O(3) quantum rotors on the square lattice

Each site of the infinite square lattice has a unit vector n with 3 components, whose squared angular momentum L² has levels l(l + 1). A site has 4 neighbours.
H = ½ Σ L_i² − Σ_⟨ij⟩ n_i·n_j.
Bound the ground-state energy per site, e.

Bounds are rounded outwards (lower ones down, upper ones up). Gaps come from the printed bounds.

Write the coupling as −2n·γn, where the matrix γ has 1/4 on bonds. Then −1 ≤ γ ≤ 1, and dropping L² gives e ≥ −2. Next give each bond the share |γ_ij| of its ends' kinetic energy. Its ground state is rotation invariant, and there it is |γ_ij| times the pendulum L² − 4 cos θ, with cos θ = n_i·n_j, which is tridiagonal on the zonal harmonics C_l, since cos θ C_l = ((l + 1)C_(l+1) + l C_(l−1))/(2l + 1). Its off-diagonal entries are negative, so putting any positive numbers in place of the C_l bounds it by the least ratio of a row's value to its C_l. Successive ratios C_l/C_(l−1) = 0.427, 0.218, 0.151, 1, 1, … give at least −1.709. The shares add up to ½ per site, so e ≥ −0.855.

Completing a square gives L_i² ≥ div F_i − F_i² for any tangent field F_i. For a matrix B = b(γ), let F_i be the part of (Bn)_i tangent to the sphere, and s = n_i·(Bn)_i. Then L_i² ≥ 2(B_ii − s) + s² − (Bn)_i², and s² − 2s ≥ −1. What is left of H is a quadratic form in unit vectors, which its extreme eigenvalue bounds, so
e ≥ tr b − 1/2 − ½ max(b² + 4γ),
with the trace taken per site and the maximum over −1 ≤ γ ≤ 1. Closed walks give tr γ² = 4/4² = 1/4, tr γ⁴ = 36/4⁴ and tr γ⁶ = 400/4⁶, while tr γ = tr γ³ = tr γ⁵ = 0.
b = 1.74 − 1.15γ has tr b = 1.74 and b² + 4γ = 3.0276 − 0.002γ + 1.3225γ² ≤ 4.353, so e ≥ −0.937.
b = 2 − 1.16γ − 0.54γ² has tr b = 1.865 and b² + 4γ = 4 − 0.64γ − 0.8144γ² + 1.2528γ³ + 0.2916γ⁴ ≤ 4.091, so e ≥ −0.681.
b = 2.011 − 0.995γ − 0.487γ² − 0.317γ³ has tr b = 1.88925 and b² + 4γ = 4.044121 − 0.00189γ − 0.968689γ² − 0.305844γ³ + 0.867999γ⁴ + 0.308758γ⁵ + 0.100489γ⁶ ≤ 4.045, so e ≥ −0.634.
The spherical model's b = √(4 − 4γ) has tr b ≥ 1.9161 by Gauss quadrature, so e ≥ −0.584, which is the spin-wave energy less 1/2.

From above, independent rotors with |ψ|² = exp(κ cos θ) have ⟨cos θ⟩ = m(κ) = coth κ − 1/κ and energy ¼κm − 2m². At κ = 3.3, m = 0.6997 and e ≤ −0.401. The bound from a Jastrow state, |ψ|² = exp(−0.68 × potential energy), is only −0.211.

The table collects the lower bounds, by the degree of b. Gaps to −0.401 are relative to the best trial state's |e|, 0.401.
method | e ≥ | gap | seconds
single bonds | −0.855 | 113% | –
degree 1 | −0.937 | 134% | 0.006
degree 2 | −0.681 | 70% | 0.009
degree 3 | −0.634 | 58% | 0.009
degree 5 | −0.602 | 50% | 0.02
degree 8 | −0.590 | 47% | 0.06
square root | −0.584 | 46% | 0.09
So −0.584 ≤ e ≤ −0.401. Second-order perturbation theory gives −(2 × 1)/6 ≈ −0.333, above a trial state. Spin waves give −2 + 1.916 ≈ −0.08, above a trial state.
The structure factor S(k) averages to n² = 1 over the zone. For k ≠ 0, reflection positivity caps each component's susceptibility at 1/ε, with ε = 4(1 − γ(k)), and its double commutator with H is 2/3. So S(k) ≤ ½√(6/ε), whose average is at most ½√6 × 0.643. The rest, at least 0.21, must sit at k = 0, which proves long-range order.

With the coupling scaled, and the better lower bound's gap relative to the size of the upper bound:
factor | e ≥ (bonds) | e ≥ (square root) | e ≤ | state | gap
1/8 | −0.02056 | −0.00789 | −0.00512 | Jastrow | 54%
1/4 | −0.0790 | −0.0324 | −0.0196 | Jastrow | 65%
1/2 | −0.279 | −0.146 | −0.069 | Jastrow | 112%
2 | −2.262 | −1.791 | −1.560 | product | 15%
4 | −5.432 | −4.668 | −4.383 | product | 6.5%
16 | −26.62 | −24.84 | −24.37 | product | 1.9%